Testing the harmonic approximation for a well between two plateaus

(a) A particle on the line has H = −d²/dx² + V with V = (1/2) tanh³x + 4 tanh²x (ħ²/2m = 1). E₀ is its lowest energy. Let C be the estimate of E₀ from the harmonic approximation at the minimum of V. Prove or refute the claim E₀ ≥ C.
(b) As in (a), with V = tanh³x + 4 tanh²x.
(c) As in (a), with V = 2 tanh³x + 4 tanh²x.

Bounds are rounded outwards (lower ones down, upper ones up). Gaps and percentages come from the rounded numbers as printed.

(a) Put t = tanh x ∈ (−1, 1), so that t′ = 1 − t² and V = t³/2 + 4t², which tends to 7/2 on the left and 9/2 on the right.

V has its least value 0 at t = 0, where its second derivative in x is 8. So C = 2.

Take ψ = φ = (sech x)^(3/2), so that ψ′/φ = −3t/2. Averaging over the normalized φ², (n + 3)⟨tⁿ⁺¹⟩ = n⟨tⁿ⁻¹⟩, so ⟨t²⟩ = 1/4 and ⟨t³⟩ = 0. Then
  kinetic = ⟨9t²/4⟩ = 9/16
  potential = ⟨t³/2 + 4t²⟩ = 1
and E₀ ≤ 9/16 + 1 = 25/16 < 1.563. That is less than C, so the claim is false.

A valid lower bound. For real W(x), integrating ‖ψ′ + Wψ‖² by parts gives H = A†A + U, with A = d/dx + W and U = V + W′ − W². As A†A ≥ 0, E₀ ≥ inf U, and a number lies under U if the difference can be written with no negative term. With W = at, U = t³/2 + (−a² − a + 4)t² + a, and inf U is largest near a = 1.44. For W = 17t/12,
  W′ = 17/12 − 17t²/12 and W² = 289t²/144
  U = t³/2 + 83t²/144 + 17/12
  U − 17/12 = t³/2 + 83t²/144 = t²(t/2 + 83/144) ≥ 0
so E₀ ≥ 17/12 > 1.416.

So 1.416 ≤ E₀ ≤ 1.563, a gap of 9.5% of the zero-point energy. Numerically (uncertified) E₀ ≈ 1.5535. On the same scale the lower bound misses it by 8.9%, and the upper by 0.61%. C = 2 lies above the numerical E₀ by 29% of that scale.

(b) Put t = tanh x ∈ (−1, 1), so that t′ = 1 − t² and V = t³ + 4t², which tends to 3 on the left and 5 on the right.

V has its least value 0 at t = 0, where its second derivative in x is 8. So C = 2.

Take ψ = φ = e^(−x/4) (sech x)^(3/2), so that ψ′/φ = −3t/2 − 1/4. Averaging over the normalized φ², (n + 3)⟨tⁿ⁺¹⟩ = n⟨tⁿ⁻¹⟩ − (1/2)⟨tⁿ⟩, so ⟨t⟩ = −1/6, ⟨t²⟩ = 13/48 and ⟨t³⟩ = −3/32. Then
  kinetic = ⟨9t²/4 + 3t/4 + 1/16⟩ = 39/64 − 1/8 + 1/16 = 35/64
  potential = ⟨t³ + 4t²⟩ = −3/32 + 13/12 = 95/96
and E₀ ≤ 35/64 + 95/96 = 295/192 < 1.537. That is less than C, so the claim is false.

A valid lower bound. With W = at, U = t³ + (−a² − a + 4)t² + a, and inf U is largest near a = 1.30. For W = 13t/10,
  W′ = 13/10 − 13t²/10 and W² = 169t²/100
  U = t³ + 101t²/100 + 13/10
  U − 13/10 = t³ + 101t²/100 = t²(t + 101/100) ≥ 0
so E₀ ≥ 13/10 = 1.3.

So 1.300 ≤ E₀ ≤ 1.537, a gap of 16% of the binding energy (1.47 below the continuum at 3). Numerically (uncertified) E₀ ≈ 1.5283. On the same scale the lower bound misses it by 16%, and the upper by 0.59%. C = 2 lies above the numerical E₀ by 32% of that scale.

(c) Put t = tanh x ∈ (−1, 1), so that t′ = 1 − t² and V = 2t³ + 4t², which tends to 2 on the left and 6 on the right.

V has its least value 0 at t = 0, where its second derivative in x is 8. So C = 2.

Take ψ = φ = e^(−x/3) (sech x)^(4/3), so that ψ′/φ = −4t/3 − 1/3. Averaging over the normalized φ², (n + 8/3)⟨tⁿ⁺¹⟩ = n⟨tⁿ⁻¹⟩ − (2/3)⟨tⁿ⟩, so ⟨t⟩ = −1/4, ⟨t²⟩ = 7/22 and ⟨t³⟩ = −47/308. Then
  kinetic = ⟨16t²/9 + 8t/9 + 1/9⟩ = 56/99 − 2/9 + 1/9 = 5/11
  potential = ⟨2t³ + 4t²⟩ = −47/154 + 14/11 = 149/154
and E₀ ≤ 5/11 + 149/154 = 219/154 < 1.423. That is less than C, so the claim is false.

A valid lower bound. With W = bt³ + at, U = −b²t⁶ − (2ab + 3b)t⁴ + 2t³ + (−a² − a + 3b + 4)t² + a, and inf U is largest near a = 1.15 and b = −0.259. For W = 9t/8 − t³/4,
  W′ = 3t⁴/4 − 15t²/8 + 9/8 and W² = t⁶/16 − 9t⁴/16 + 81t²/64
  U = −t⁶/16 + 21t⁴/16 + 2t³ + 55t²/64 + 9/8
  U − 9/8 = −t⁶/16 + 21t⁴/16 + 2t³ + 55t²/64 = (64/55)t²(t + 55/64)² + (1/16)t⁴(t + 1)(1 − t) + 19t⁴/220 ≥ 0
so E₀ ≥ 9/8 = 1.125.

So 1.125 ≤ E₀ ≤ 1.423, a gap of 50% of the binding energy (0.591 below the continuum at 2). Numerically (uncertified) E₀ ≈ 1.4091. On the same scale the lower bound misses it by 48%, and the upper by 2.4%. C = 2 lies above the numerical E₀ by 99.98% of that scale.